The equation of state of the Hubbard model on the square lattice with flux π

Spin-½ electrons move on an infinite two-dimensional lattice with sites A and B in each cell. Each cell's bonds, with the far end's cell offset in brackets, are of two types:
  α: A–B, B–A(1,0), with t = 1
  β: A–A(0,1), with t = 1; B–B(0,1), with t = −1
Each site has four bonds.

  H = −Σ_bonds t T_ij + Σ_sites U d_i,

with T_ij = Σ_σ (c†_iσ c_jσ + h.c.), n_i = n_i↑ + n_i↓ and d_i = n_i↑ n_i↓. Here U = 6. Let e(n) be the ground-state energy per site at n electrons per site. What do bounds on it prove about the chemical potential, the charge gap at n = 1/2 and phase separation?

Bounds are rounded outwards (lower ones down, upper ones up), and the lines' intercepts down. Percentages come from the printed numbers.

Lower bounds come from Anderson's argument. In a symmetry-averaged state equivalent terms have equal means, so one cell of H − μ Σ n_i has the same mean as any cluster operator h with the same total coefficient for each type of term. That mean is at least the lowest level of h over all particle numbers. All sites are equivalent. Symmetries may change signs of c, so within a type a hopping on a bond of opposite t counts with a minus sign. The coefficients are optimized on the sites A00 B00 A01 B01, and then on B00 A01 B01 A02 B02 B03 A11 A12, there with T_ij and S_i·S_j allowed on further pairs (S_i the spin at i), in 4 s a point. Sites are named by position, so B10 is site B of cell (1,0). Upper bounds are from mean-field states or strips in matrix-product states of bond dimension up to 64. The gap between the two is given relative to the energy that the upper bound gains over uncorrelated sites, filled at random so as to minimize just the on-site terms.

At n = 1/2, with sites numbered from 1 as listed, the coefficients on four sites, at μ = −0.73, round to
  h = −2(T_12 + T_34)/2 − T_13 + T_24 + 6(d_1 + d_3)/2 + 6(d_2 + d_4)/2 + 0.73(n_1 + n_3)/2 + 0.73(n_2 + n_4)/2.
With 0, 1, 2, … electrons the lowest levels are about 0.00, −1.05, −2.098, −2.099, −1.80, 1.63, 5.36, 10.14, 14.92. The proved minimum gives e ≥ [−2.0989 − 0.73]/2 ≥ −1.415.

The table's other lower bounds, including all those on 8 sites, come from separate certificates that are not shown. Unless stated otherwise, what follows uses the better lower bound in each row. Each certificate holds at every density, as a line of slope μ below e(n).
n | lower bound, 4 sites | lower bound, 8 sites | upper bound | uncorrelated sites | gap | the better bound's line
1/4 | −0.708 | −0.708 | −0.589 | 0 | 20% | −0.001 − 2.828n
1/2 | −1.415 | −1.226 | −0.958 | 0 | 28% | −0.445 − 1.562n
3/4 | −1.597 | −1.369 | −0.955 | 0 | 43% | −1.844 + 0.633n
1 | −1.629 | −0.931 | −0.664 | 0 | 40% | −3.88 + 2.949n
5/4 | −0.097 | 0.131 | 0.545 | 1.500 | 43% | −6.592 + 5.378n
Exactly, e(0) = 0 and e(2) = 6.

Since e is convex, its slopes on either side of n lie between those of any chords to a lower and a higher density. The best chords give:
  n = 1/4: μ ≥ (−0.708 − 0)/0.25 ≥ −2.84 and μ ≤ (−0.958 + 0.708)/0.25 ≤ −1.00
  n = 1/2: μ ≥ (−1.226 − 0)/0.5 ≥ −2.46 and μ ≤ (−0.955 + 1.226)/0.25 ≤ 1.09
  n = 3/4: μ ≥ (−1.369 + 0.589)/0.5 ≥ −1.56 and μ ≤ (−0.664 + 1.369)/0.25 ≤ 2.82
  n = 1: μ ≥ (−0.931 + 0.955)/0.25 ≥ 0.09 and μ ≤ (0.545 + 0.931)/0.25 ≤ 5.91
  n = 5/4: μ ≥ (0.131 + 0.664)/0.25 ≥ 3.18 and μ ≤ (6 − 0.131)/0.75 ≤ 7.83
The charge gap at n = 1/2, the jump of the slope, is at most 1.09 + 2.46 = 3.55. Chords cannot show that it is positive.

If two densities coexist, e is linear between them. That rules out these pairs, and any that enclose them:
  0 and 3/4: mixed with weights 2/3 and 1/3, they have energy at least −0.457, but e(1/4) ≤ −0.589;
  1/4 and 1: mixed with weights 2/3 and 1/3, they have energy at least −0.783, but e(1/2) ≤ −0.958;
  3/4 and 5/4: mixed with weights 1/2 and 1/2, they have energy at least −0.619, but e(1) ≤ −0.664;
  1 and 2: mixed with weights 3/4 and 1/4, they have energy at least 0.801, but e(5/4) ≤ 0.545.

At a given μ the density minimizes e − μn. A line a + sn and a trial value Φ of e − μn then require a + (s − μ)n ≤ Φ.
  At μ = −1 the state with n = 1/2 reaches −0.458, so n ≥ (−0.458 + 0.001)/(−2.828 + 1) ≥ 0.25 and n ≤ (−0.458 + 1.844)/(0.633 + 1) ≤ 0.85.
  At μ = 0.5 the state with n = 3/4 reaches −1.330, so n ≥ (−1.330 + 0.445)/(−1.562 − 0.5) ≥ 0.42 and n ≤ (−1.330 + 3.880)/(2.949 − 0.5) ≤ 1.05.
  At μ = 2 the state with n = 1 reaches −2.664, so n ≥ (−2.664 + 0.445)/(−1.562 − 2) ≥ 0.62 and n ≤ (−2.664 + 6.592)/(5.378 − 2) ≤ 1.17.
  At μ = 3.5 the state with n = 1 reaches −4.164, so n ≥ (−4.164 + 1.844)/(0.633 − 3.5) ≥ 0.80 and n ≤ (−4.164 + 6.592)/(5.378 − 3.5) ≤ 1.30.